Bounds on the lowest ²B₂u and ⁴B₁g levels of H₆³⁺ (2 × 3 ladder, R = 1.25 bohr)

Three electrons move in the continuum around fixed nuclei: H(1), H(2) and H(3) are one row of a square grid of spacing R, and H(4), H(5) and H(6) lie beside them in that order, where R = 1.25. In atomic units Ĥ = h₁ + h₂ + h₃ + 1/r₁₂ + 1/r₁₃ + 1/r₂₃, with h = −∇²/2 − 1/r_H(1) − 1/r_H(2) − 1/r_H(3) − 1/r_H(4) − 1/r_H(5) − 1/r_H(6). Energies omit the nuclear repulsion, 7·1/1.25 + 4·1/1.768 + 2·1/2.5 + 2·1/2.795 ≈ 9.378. The point group is D2h, with H(1) at (−0.63, −1.25, 0) and H(2) at (−0.63, 0, 0) and the others placed by symmetry. In each of the sectors ²B₂u (transforming like y) and ⁴B₁g (transforming like xy), the levels are E₀ ≤ E₁ ≤ …, with each multiplet counted once. Enclose E₀.

Bounds are rounded outwards (lower ones and ρ down, upper ones up). Percentage gaps come from the printed numbers.

The simplest bound unites the centres. With the hydrogen-like g_A = −∇²/2 − 6/r_A, h = (1/6)g_H(1) + (1/6)g_H(2) + (1/6)g_H(3) + (1/6)g_H(4) + (1/6)g_H(5) + (1/6)g_H(6), so dropping the repulsion and filling each g's shells gives at least −40.5 for doublets (1s² 2s) and −27 for quartets (1s 2s 2p). The states of h below −0.88 are counted by the eigenvalues above 1 of its Birman–Schwinger kernel. Expanding that in 1224 Sturmians, with a bound on the rest, shows that eigenvalue number 29 is at most 0.97, so there are only 28: 7×ag + 5×b₂u + 5×b₃u + 4×b₁u + 2×b₁g + 2×b₃g + 2×b₂g + au. Gaussian orbitals |i⟩ approximate those, and b₃u + 2×ag + b₁g + b₂u + b₃g + b₂g more allow for correlation. Bounds on their residuals prove h ≥ Σ eᵢ|i⟩⟨i| − 0.88(1 − P), where P projects on all 35. These are the main ones used below, with their radius about the centre of charge, their mean inverse distance from each kind of centre (which shows where they sit) and their e:

orbital | √⟨r²⟩ | ⟨1/r_H(1)⟩ | ⟨1/r_H(2)⟩ | e
1ag | 1.11 | 0.74 | 1.13 | −4.159
1b₂u | 1.55 | 0.83 | 0.71 | −3.269
1b₃u | 1.47 | 0.66 | 0.97 | −2.970
1b₁u | 1.71 | 0.55 | 0.68 | −2.404
2ag | 1.9 | 0.70 | 0.75 | −2.379
1b₁g | 1.9 | 0.70 | 0.60 | −2.168
2b₂u | 3.0 | 0.44 | 0.43 | −1.565
2b₃u | 2.9 | 0.42 | 0.56 | −1.527
3b₃u | 2.7 | 0.50 | 0.45 | −1.320
3b₂u | 3.0 | 0.42 | 0.40 | −1.214

Without repulsion a configuration has its bare energy, the sum of its e. Bazley's projection restores part of the repulsion: by Cauchy–Schwarz, 1/r₁₂ is at least the operator that is (Q r₁₂ Q)⁻¹ on a set Q of orbital pairs and 0 elsewhere. One use of it is to split Ĥ into pairs, as half the sum of hᵢ + hⱼ + 2/rᵢⱼ. Each term is then above −6.410 (³B₂u) as a triplet and −6.848 (¹Ag) as a singlet. That gives (3/4)(−6.410 − 6.848) ≥ −9.944 for doublets, which have on average 3/2 pairs of each kind, and (3/2)(−6.410) ≥ −9.615 for quartets, whose three pairs are all triplets. With the three projected repulsions kept together, a state with an electron outside P is only known to lie above the other two electrons' bound plus that electron's −0.88. That is a ceiling on the bounds, at −7.538 − 0.88 = −8.418 for doublets and −6.905 − 0.88 = −7.785 for quartets. With all pairs in Q, the sectors with the lowest bounds are:

sector | lowest configuration | bare | configurations | E₀ ≥
²B₂u | (1ag)² 1b₂u | −4.159 − 4.159 − 3.269 = −11.587 | 1876 | −9.664
²B₃u | (1ag)² 1b₃u | −4.159 − 4.159 − 2.970 = −11.288 | 1876 | −9.329
²Ag | (1ag)² 2ag | −4.159 − 4.159 − 2.379 = −10.697 | 1938 | −8.989
²B₁u | (1ag)² 1b₁u | −4.159 − 4.159 − 2.404 = −10.722 | 1752 | −8.881
²B₁g | (1ag)² 1b₁g | −4.159 − 4.159 − 2.168 = −10.486 | 1814 | −8.772
⁴B₁g | 1ag 1b₂u 1b₃u | −4.159 − 3.269 − 2.970 = −10.398 | 856 | −8.808
⁴B₂u | 1ag 1b₂u 2ag | −4.159 − 3.269 − 2.379 = −9.807 | 836 | −8.337
⁴B₃g | 1ag 1b₂u 1b₁u | −4.159 − 3.269 − 2.404 = −9.832 | 796 | −8.313
⁴B₃u | 1ag 1b₂u 1b₁g | −4.159 − 3.269 − 2.168 = −9.596 | 836 | −8.146
⁴B₂g | 1ag 1b₃u 1b₁u | −4.159 − 2.970 − 2.404 = −9.533 | 796 | −7.975

The next bare energies in ²B₂u are (1ag)² 2b₂u at −9.883, 1ag 1b₂u 2ag at −9.807 and (1ag)² 3b₂u at −9.532. The next bare energies in ⁴B₁g are 1ag 1b₂u 2b₃u at −8.955, 1ag 1b₂u 3b₃u at −8.748 and 1ag 2ag 1b₁g at −8.706. With Q limited to pairs of the lowest orbitals (39 s in all), the ceiling and the first two levels' bounds are:

orbitals | ²B₂u ceiling | E₀ ≥ | E₁ ≥ | ⁴B₁g ceiling | E₀ ≥ | E₁ ≥
2 | −8.489 | −9.804 | −9.325 | −8.010 | −9.916 | −8.708
3 | −8.477 | −9.791 | −9.325 | −7.825 | −8.907 | −8.708
4 | −8.473 | −9.787 | −9.325 | −7.825 | −8.907 | −8.708
6 | −8.453 | −9.738 | −9.139 | −7.803 | −8.872 | −8.451
9 | −8.445 | −9.725 | −9.131 | −7.802 | −8.855 | −8.450
13 | −8.438 | −9.705 | −8.773 | −7.795 | −8.837 | −8.236
28 | −8.432 | −9.689 | ceiling | −7.790 | −8.824 | ceiling
31 | −8.422 | −9.678 | ceiling | −7.789 | −8.816 | ceiling
35 | −8.418 | −9.664 | ceiling | −7.785 | −8.808 | ceiling

For a normalized ψ of K symmetrized correlated Gaussians, λ = ⟨Ĥ⟩ is an upper bound and r = (Ĥ − λ)ψ is the residual. If λ < ρ ≤ E₁, then (Ĥ − E₀)(Ĥ − ρ) ≥ 0, which gives Temple's E₀ ≥ λ − ‖r‖²/(ρ − λ). Even with half its kinetic energy, h is certified to stay above −5. So with T the electrons' kinetic energy and any s > 0, Ĥ + c ≥ (T + s)/2 for c = 15 + s/2. Dividing the product by Ĥ + c discounts the residual's short wavelengths, and gives the weighted bound E₀ ≥ λ − μ(ρ + c)/(ρ − λ) for a certified μ ≥ 2⟨r|(T + s)⁻¹|r⟩. Both norms are rounded up far enough to cover the rounding of λ.

²B₂u has ρ = −8.418, s = 2 and c = 16:

K | λ | ‖r‖² | μ | Temple's bound | weighted bound | seconds
1 | −9.315 | 3.16 | 0.431 | −12.84 | −12.959 | 0.2
2 | −9.471 | 2.75 | 0.232 | −12.09 | −11.142 | 0.4
4 | −9.520 | 2.27 | 0.135 | −11.58 | −10.449 | 0.8
8 | −9.564 | 1.37 | 0.0562 | −10.76 | −9.936 | 2.1
16 | −9.581 | 1.06 | 0.0280 | −10.493 | −9.764 | 6.0
32 | −9.5906 | 0.668 | 0.0109 | −10.161 | −9.6611 | 20
64 | −9.5939 | 0.363 | 0.00347 | −9.903 | −9.6163 | 83

In the last row ρ − λ = 1.1759, so the weighted bound subtracts 0.00347·7.582/1.1759 ≤ 0.0224.

⁴B₁g has ρ = −7.785, s = 2 and c = 16:

K | λ | ‖r‖² | μ | Temple's bound | weighted bound | seconds
1 | −8.530 | 2.75 | 0.354 | −12.23 | −12.434 | 0.2
2 | −8.621 | 2.38 | 0.234 | −11.47 | −10.921 | 0.4
4 | −8.706 | 2.05 | 0.121 | −10.94 | −9.786 | 1.0
8 | −8.747 | 1.36 | 0.0529 | −10.17 | −9.199 | 2.7
16 | −8.764 | 0.994 | 0.0239 | −9.78 | −8.965 | 8.0
32 | −8.7727 | 0.594 | 0.00872 | −9.375 | −8.8453 | 25
64 | −8.7755 | 0.332 | 0.00250 | −9.111 | −8.7963 | 92

In the last row ρ − λ = 0.9905, so the weighted bound subtracts 0.00250·8.215/0.9905 ≤ 0.0208.

Here are the lower bounds together. In brackets is each one's gap to the best upper bound, relative to the ionization energy (the ion's ground energy, from a separate trial function, less this level's upper bound: −7.501 + 9.593 = 2.092 for ²B₂u) and the mean electron repulsion (1.532 for ⁴B₁g).

method | ²B₂u | ⁴B₁g
united centres | −40.5 (1477%) | −27 (1190%)
bare | −11.587 (95%) | −10.398 (106%)
pairs | −9.944 (17%) | −9.615 (55%)
Bazley, 35 orbitals | −9.664 (3.4%) | −8.808 (2.1%)
Temple | −9.903 (15%) | −9.111 (22%)
weighted | −9.6163 (1.1%) | −8.7963 (1.4%)
E₀ ∈ | [−9.6163, −9.5939] | [−8.7963, −8.7755]

⁴B₁g − ²B₂u is in [0.7976, 0.8408], and the first row whose bound on ⁴B₁g proves that order is "Bazley, 35 orbitals". Adding at least 9.378 for the centres puts ²B₂u above −0.239, at least 1.261 above separated ground-state H + H + H + H⁺ + H⁺ + H⁺ (−1/2 − 1/2 − 1/2 = −1.5). Adding at least 9.378 for the centres puts ⁴B₁g above 0.581, at least 2.081 above separated ground-state H + H + H + H⁺ + H⁺ + H⁺. The lowest doublet is ²B₂u, as the same methods give ²B₃u ≥ −9.329, ²Ag ≥ −8.989, ²B₁u ≥ −8.881 and at least −8.772 in every other sector. The lowest quartet is ⁴B₁g, as the same methods give ⁴B₂u ≥ −8.337, ⁴B₃g ≥ −8.313, ⁴B₃u ≥ −8.146 and at least −7.975 in every other sector. The last trial functions have these means, which are not bounds (Σ runs over the electrons or their pairs, and equivalent centres are averaged):

state | kinetic energy | r₁₂ | Σ1/rᵢⱼ | Σ1/r_H(1) | Σ1/r_H(2)
²B₂u | 3.072 | 2.02 | 1.830 | 2.265 | 2.718
⁴B₁g | 3.610 | 2.23 | 1.532 | 2.185 | 2.588